Zero-point energy of Br₃⁻ with the exact kinetic energy

In Br₃⁻, let ρ₁ and ρ₂ be the vectors from the central Br to the two outer Br atoms, in units of 2.62 Å, and θ the angle between them. Put uᵢ = 1/|ρᵢ|, zᵢ = 1 − uᵢ and d = cos θ + 1. With the commonest isotopes and the centre of mass removed, in cm⁻¹,

H = −0.03112(∇₁² + ∇₂²) − (0.1764∇₁ + 0.1764∇₂)² + V₁ + V₂ + 0.03112(u₁² + u₂²)(314000d − 75000d²) + W,
Vᵢ = 132000zᵢ² − 196000zᵢ³ + 10000000zᵢ⁶,
W = 100000z₁z₂.

The potential was fitted to B3LYP/def2-TZVPPD gradients near equilibrium, except for the sixth powers, which were added to keep each Vᵢ above most of its quadratic term. The bend had its last coefficient reduced in size, to leave it one minimum. The rounded numbers define H. Bound the lowest of its levels E₀ ≤ E₁ ≤ … with zero angular momentum and no exchange symmetry imposed. All claims are about this model, not about experiment.

Bounds, including any figure marked "at least", are rounded outwards (lower ones down, upper ones up), and the coefficients of inequalities in the safe direction. Gaps and percentages come from the printed bounds.

Three steps lead to a solvable operator below H. The term with the sum of gradients is the central Br atom's kinetic energy, which is nonnegative and is dropped. By Sturm's theorem Vᵢ ≥ 107000zᵢ². And completing squares, 100000z₁z₂ ≥ −50000(z₁² + z₂²).

At zero angular momentum ψ depends only on the lengths ρᵢ and on c = cos θ, and on ρ₁ρ₂ψ each −∇ᵢ² acts as −∂²/∂ρᵢ² + uᵢ²L², with L² = −∂_c(1 − c²)∂_c. What is left therefore separates, since both bonds see the same angular operator L² + 314000d − 75000d². Its lowest levels λ are at least 791.72 and 2374.21, as found in Legendre polynomials with the potential among high degrees replaced by its minimum.

Each bond is then a Kratzer problem k(−∂²/∂ρ² + λu²) + Dz², with levels D(1 − g/n²) for g = D/k and n = v + ½ + √(g + λ + ¼), v = 0, 1, …. For Br–Br, k = 0.03112 and D = 107000 − 50000 = 57000, so g ≈ 1831620 and the lowest has n − √g ≈ 0.792559 and an energy of at least 66.7. Adding the two bonds' energies at the same λ, for quanta (v₁, v₂, angular), gives E₀ ≥ 133.4 from (0, 0, 0), E₁ ≥ 217.39 from (0, 1, 0), E₂ ≥ 217.39 from (1, 0, 0) and E₃ ≥ 231.6 from (0, 0, 1) (800 ms).

That bound on E₀ is 114 under the best upper bound below, or 46% of E₀. In the best trial state below (uncertified), the central atom's kinetic energy accounts for 57 of it, the lowered stretching curves for 18 and the cross terms for 21; the other 18 is gained by relaxing the state.

Temple's inequality needs a bound on E₁ above E₀ ≈ 247.8, and 217.39 is below it. Call the separable operator H₀. The levels of H₀ + t(H − H₀) rise with t, so a lower bound at one t holds at all larger t, and for H. If at some t a level's Ritz value is under the known bound on the next, Lehmann's method bounds that level and all lower ones from below. Starting from the separable state (0, 1, 1), with 520 functions (24 s):

t | known | Ritz value of the level beneath, at this t | new bounds
0.02 | E₇ ≥ 315.49 | 308.3 | E₆ ≥ 308.2, E₄ ≥ 307.7
0.32 | E₄ ≥ 307.7 | 301.2 | E₃ ≥ 301.1
0.34 | E₃ ≥ 301.1 | 294.3 | E₂ ≥ 294.2, E₁ ≥ 288.5

Now take ρ₁^1457.6 exp(−1456ρ₁) ρ₂^1457.6 exp(−1456ρ₂) (1 − cos θ)^458 times a polynomial in ρ₁, ρ₂ and cos θ. All integrals are rational multiples of its norm (3.2 s). The Ritz energy ε is an upper bound, and with E₁ ≥ 288.5 and the variance σ², Temple's lower bound is ε − σ²/(288.5 − ε), provided that the denominator is positive.

degree | functions | ε | σ² | Temple's bound | gap/E₀
0 | 1 | 266.4 | 6338 | below 0 | –
2 | 10 | 249.6 | 1095 | 221.4 | 11%
4 | 35 | 248.0 | 142.7 | 244.3 | 1.5%
6 | 84 | 247.77 | 15.58 | 247.38 | 0.16%
8 | 165 | 247.756 | 1.572 | 247.716 | 0.016%
10 | 286 | 247.7545 | 0.1526 | 247.7506 | 0.0016%

So 247.7506 ≤ E₀ ≤ 247.7545 for Br₃⁻. The harmonic frequencies of this H are 174.986, 150.517, 85.427 and 85.427, and half their sum, 248.1785, is too high by at least 0.42. The best state has ⟨zᵢ⟩ = 0.00128 and ⟨d⟩ = 0.0022, uncertified.

Gaps and ratios use the printed bounds unless stated. Intermediate decimals and uncertified values are each rounded from full precision, but the half sum and the gain from relaxing use the printed ones. The final lower bound is the row of degree 10.